²¹Ne in the p1/2–s1/2–d5/2 shell model with a Gaussian force, spin 7/2

²¹Ne is modelled as four protons and five neutrons outside an inert ¹²C core, in the finite basis of the orbits 0p1/2, 1s1/2 and 0d5/2 at ε = 0, 3.1 and 3.9 MeV. They interact only through the force v exp(−r₁₂²/b²), for oscillator orbitals of length b, with v = −30, −30, 0 and 0 MeV in triplet-even, singlet-even, triplet-odd and singlet-odd states. Bound E, the lowest of the 1,140 levels with spin I = 7/2 and either parity.

Bounds are rounded outwards (lower ones down, upper ones up). Gaps come from the printed numbers, and each set of other percentages is rounded to sum to 100%, counting any unlisted rest.

Diagonal elements of the interaction V, in MeV:
p1/2–p1/2, J = 0, 1: −1.71, −2.57
p1/2–s1/2, J = 0, 1: −2.89, −1.92 (T = 0) and 0, −0.96 (T = 1)
p1/2–d5/2, J = 2, 3: −2.52, −2.14 (T = 0) and −0.09, −1.50 (T = 1)
s1/2–s1/2, J = 0, 1: −2.44, −2.44
s1/2–d5/2, J = 2, 3: −0.93, −2.32 (T = 0) and −1.39, 0 (T = 1)
d5/2–d5/2, J = 0…5: −2.48, −1.45, −0.89, −1.20, −0.47, −2.35
Between J = 0 pairs in p1/2, s1/2, d5/2, V ≈ [−1.71, −0.39, −1.60; −0.39, −2.44, −0.80; −1.60, −0.80, −2.48].

Average over all determinants of protons (p1/2)² (s1/2)², neutrons (p1/2)² (s1/2)² (d5/2)¹. Pair counts times means of the unrounded V, isospin 0 then 1, are 3·(−2.566) + 3·(−1.711) for p1/2–p1/2, 4·(−2.165) + 12·(−0.722) for p1/2–s1/2, 1·(−2.299) + 3·(−0.909) for p1/2–d5/2, 3·(−2.441) + 3·(−2.441) for s1/2–s1/2 and 1·(−1.737) + 3·(−0.579) for s1/2–d5/2. With Σε = 16.3, this centroid, taken without regard to spin, is −37.00.

H is the sum over 36 pairs of V + (ε₁ + ε₂)/8, whose lowest eigenvalues, with their (J, T), are at least −3.585 (0⁺, 1), −2.999 (1⁺, 0), −2.500 (0⁻, 0) and −2.036 (2⁻, 0). So E ≥ 36·(−3.585) ≥ −129.06. By Sasaki's bound one pair state holds at most (9 − 1)/2 = 4 pairs, so filling the multiplets gives E ≥ 12·(−3.585) + 12·(−2.999) + 4·(−2.500) + 8·(−2.036) ≥ −105.30.

Minimizing ⟨H⟩ over two-body density matrices that obey necessary conditions gives a lower bound. Coupled to good angular momentum, the matrix has 30 entries, with ⟨I²⟩ = 63/4 (which fixes the spin only on average) and ⟨T²⟩ ≥ 3/4. D, Q and G require ⟨O†O⟩ ≥ 0 for O = aa, a†a† and a†a, and T1 and T2 require ⟨O†O + OO†⟩ ≥ 0 for a†a†a† and a†a†a, in blocks labelled by the rank, parity and isospin of O. Where a row's optimum clearly violates a block not yet imposed, one is named.
conditions | blocks, largest size | E ≥ | gap | violated eigenvalue | time
D | 16, 3 | −104.44 | 1610% | G(1⁺, 0): −6.0 | 10 ms
DQ | 32, 3 | −102.06 | 1553% | G(1⁺, 0): −3.7 | 30 ms
DG | 36, 3 | −42.46 | 131% | Q(0⁺, 1): −0.072 | 30 ms
DQG | 52, 3 | −42.30 | 127% | T2(3/2⁺, 1/2): −0.15 | 30 ms
+T1 | 75, 8 | −41.70 | 113% | T2(3/2⁺, 1/2): −0.13 | 60 ms
+T2 | 102, 24 | −39.98 | 72% | – | 0.2 s
From above, diagonalization in the better parity sector (1,883 states, 60 ms) gives −36.97. So −39.98 ≤ E ≤ −36.97 MeV, with the lower bound from the +T2 row, whose own certificate isn't printed. Gaps to that upper bound are shares of 4.19 MeV, the depth of V's lowest eigenvalue.

In the trial state, the DQG certificate's squares make up its gap of 5.33 MeV (G 68%, D 30%, Q 2%). Of its 20 G blocks, these matter most. Listed, from unrounded values, are the lowest eigenvalue at the DQ optimum, the MeV lost if the block is dropped, its squares' value in the trial state, and the main transitions in its leading square.
block | eigenvalue | loss | value | transitions
(1⁺, 0) | −3.66 | 2.3 | 1.10 | 64% p1/2→p1/2, 25% d5/2→d5/2, 11% s1/2→s1/2
(3⁺, 0) | −1.81 | 0.88 | 0.94 | 55% d5/2→s1/2, 35% d5/2→d5/2, 10% s1/2→d5/2
(1⁺, 1) | −1.41 | 0.73 | 0.80 | 37% p1/2→p1/2, 34% d5/2→d5/2, 29% s1/2→s1/2
(3⁻, 0) | −1.99 | 0.45 | 0.38 | 88% d5/2→p1/2, 12% p1/2→d5/2
(1⁻, 0) | −3.35 | 0.45 | 0.13 | 91% s1/2→p1/2, 9% p1/2→s1/2
(2⁻, 0) | −1.95 | 0.33 | 0.05 | 99% d5/2→p1/2
(2⁻, 1) | −0.36 | 0.094 | 0.18 | 94% d5/2→p1/2, 6% p1/2→d5/2
(0⁻, 1) | −0.81 | 0.031 | 0.02 | 91% s1/2→p1/2, 9% p1/2→s1/2

The orbits' occupations (uncertified), and the number of pairs in the fullest J = 0 isotriplet:
optimum | p1/2 | s1/2 | d5/2 | pairs
DQ | 2.23 | 1.77 | 5.00 | 24.08
DQG | 3.57 | 2.55 | 2.88 | 3.03
+T1 | 3.62 | 2.40 | 2.98 | 3.21
+T2 | 3.79 | 3.08 | 2.13 | 2.95
diagonalization | 3.91 | 2.16 | 2.93 | 2.93

The lowest level of each of these spins, with the same H, has these two lower bounds and upper bound:
I | DQG | +T2 | E ≤
1/2 | −43.04 | −41.06 | −37.60
3/2 | −42.94 | −40.87 | −37.82
5/2 | −42.68 | −40.52 | −38.86
7/2 | −42.30 | −39.98 | −36.97
9/2 | −41.77 | −39.14 | −36.27
11/2 | −41.04 | −37.88 | −34.58
13/2 | −39.97 | −36.20 | −33.43
These figures can't order I = 1/2, 3/2, 7/2 or 9/2 against I = 5/2. Above the I = 5/2 level, I = 11/2 lies at 0.98 to 5.94 and I = 13/2 lies at 2.66 to 7.09 MeV. A mixture of the I = 5/2 and 13/2 trial states has the same ⟨I²⟩ as I = 7/2 and an energy of at most −37.90, so no further positivity condition could lift that spin's bound above that energy.